Weighted Anderson clusters for the spin-(½, 3/2, ½) Heisenberg isosceles triangular tube

Each cell n ∈ ℤ has spins aₙ, bₙ and cₙ of lengths ½, 3/2 and ½ (ħ = 1), and

H = Σₙ [aₙ·aₙ₊₁ + bₙ·bₙ₊₁ + cₙ·cₙ₊₁ + 0.75 (aₙ·bₙ + bₙ·cₙ) + 0.5 aₙ·cₙ].

Bound the ground-state energy per cell, e, by sharing each coupling among its copies in a finite cluster, equally and then optimally.

Gaps come from the printed, rounded bounds.

If the translates of K add up to H, then e is at least K's lowest level. All bounds are verified and rounded outwards. On the consecutive sites a₁, b₁, c₁, a₂, b₂, c₂ (written a₁…c₂), equal shares give

K = a₁·a₂ + b₁·b₂ + c₁·c₂ + (3/8) (a₁·b₁ + a₂·b₂ + b₁·c₁ + b₂·c₂) + (1/4) (a₁·c₁ + a₂·c₂).

The lowest sectors of K begin at −5.749 for total spin 0 (6 multiplets), −5.011 for 1 (14), −3.785 for 2 (15) and −2.036 for 3 (11). So e ≥ −5.749.

On b₁…b₃, equal shares give

K = a₂·a₃ + (1/2) (b₁·b₂ + b₂·b₃ + a₂·c₂) + c₁·c₂ + (3/8) (a₂·b₂ + a₃·b₃ + b₁·c₁ + b₂·c₂).

The lowest sectors of K begin at −4.462 for total spin ½ (29 multiplets), −5.0991 for 3/2 (46), −4.063 for 5/2 (45) and −2.721 for 7/2 (32). So e ≥ −5.100.

The lowest multiplet has ⟨a₂·b₂⟩ = −0.67 and ⟨a₃·b₃⟩ = −0.78; ⟨b₁·c₁⟩ = −0.78 and ⟨b₂·c₂⟩ = −0.67. To first order, moving part of a positive coupling to a copy with a higher mean raises the level. Optimizing and rounding gives

K = a₂·a₃ + 0.5 b₁·b₂ + 0.5 b₂·b₃ + c₁·c₂ + 0.6 a₂·b₂ + 0.15 a₃·b₃ + 0.1 b₁·c₁ + 0.65 b₂·c₂ + 0.5 a₂·c₂.

The lowest sectors of K begin at −4.312 for total spin ½, −5.0742 for 3/2, −4.337 for 5/2 and −3.365 for 7/2. So e ≥ −5.075. This cluster's −5.074 in the table below uses the shares before rounding.

Matrix-product states of bond dimension χ give e ≤ −4.265 (χ = 2), −4.399 (χ = 4), −4.530 (χ = 8), −4.571 (χ = 16), −4.583 (χ = 32) and −4.586 (χ = 48). For 8 of the 15 clusters tried, picked by their results, the table has the lower bound with equal shares, that level's total spin, and the bound with optimized shares. A gap is the distance to −4.586 as a fraction of |e| ≈ 4.586.

cluster | spins | states | equal shares | total spin | gap | optimized | gap | time
a₁…c₂ | 6 | 256 | −5.749 | 0 | 25% | −5.749 | 25% | 0.02 s
b₁…b₃ | 7 | 1024 | −5.100 | 3/2 | 11% | −5.074 | 11% | 0.07 s
c₁…a₄ | 8 | 1024 | −5.390 | 0 | 18% | −5.349 | 17% | 0.1 s
a₁…b₃ | 8 | 2048 | −5.048 | 1 | 10% | −4.961 | 8.2% | 0.3 s
b₁…c₃ | 8 | 2048 | −5.048 | 1 | 10% | −4.961 | 8.2% | 0.3 s
a₁…c₃ | 9 | 4096 | −4.992 | ½ | 8.9% | −4.839 | 5.5% | 0.4 s
b₁…b₄ | 10 | 16384 | −4.973 | 0 | 8.4% | −4.816 | 5.0% | 2 s
c₁…a₅ | 11 | 16384 | −4.885 | 3/2 | 6.5% | −4.801 | 4.7% | 3 s

So −4.801 ≤ e ≤ −4.586. The lower bound comes from the row c₁…a₅, by a separate certificate that is not printed. Optimized, a₁…c₃ already beats the −4.885 of eleven spins with equal shares. On a₁…b₃ optimizing gains 0.087. With the rest kept equal, reweighting aₙ·aₙ₊₁ and bₙ·bₙ₊₁ alone recovers 0.8% of the unrounded gain; aₙ·bₙ and bₙ·cₙ alone, 99%; aₙ·cₙ alone, 9% (separate gains need not add up).

On c₁…a₅, the rounded shares below, listed from left to right, prove e ≥ −4.802. This cluster's −4.801 in the table above uses the shares before rounding. At the optimum, some state of the lowest level gives all copies of a term one mean. The means are uncertified.

term | copies' means at equal shares | new shares | common mean at the optimum | trial state
aₙ·aₙ₊₁ | −0.43, −0.34, −0.45 | 0.28, 0.49, 0.23 | −0.392 | −0.369
bₙ·bₙ₊₁ | −2.89, −2.89 | 0.5, 0.5 | −2.830 | −2.655
cₙ·cₙ₊₁ | −0.45, −0.34, −0.43 | 0.23, 0.49, 0.28 | −0.392 | −0.369
aₙ·bₙ | −0.97, −0.74, −0.82 | 0.02, 0.58, 0.15 | −0.855 | −0.860
bₙ·cₙ | −0.82, −0.74, −0.97 | 0.15, 0.58, 0.02 | −0.855 | −0.860
aₙ·cₙ | 0.18, 0.18, 0.18 | 0.12, 0.26, 0.12 | 0.188 | 0.194

Periodic rings have the uncertified energies per cell −3.3427 for 3 cells (above [−4.801, −4.586]) and −4.7557 for 4 (inside).

With coupling J on aₙ·cₙ, the cluster b₁…b₃ has these rounded best shares. The upper bounds use χ ≤ 16.

J | equal-share bound | shares of bₙ·bₙ₊₁ | aₙ·bₙ | bₙ·cₙ | e ≥ | e ≤
0.25 | −5.128 | 0.5, 0.5 | 0.6, 0.15 | 0.1, 0.65 | −5.103 | −4.622
0.75 | −5.080 | 0.5, 0.5 | 0.6, 0.15 | 0.1, 0.65 | −5.055 | −4.524
1 | −5.072 | 0.5, 0.5 | 0.6, 0.15 | 0.1, 0.65 | −5.046 | −4.483
1.5 | −5.105 | 0.5, 0.5 | 0.6, 0.15 | 0.1, 0.65 | −5.076 | −4.434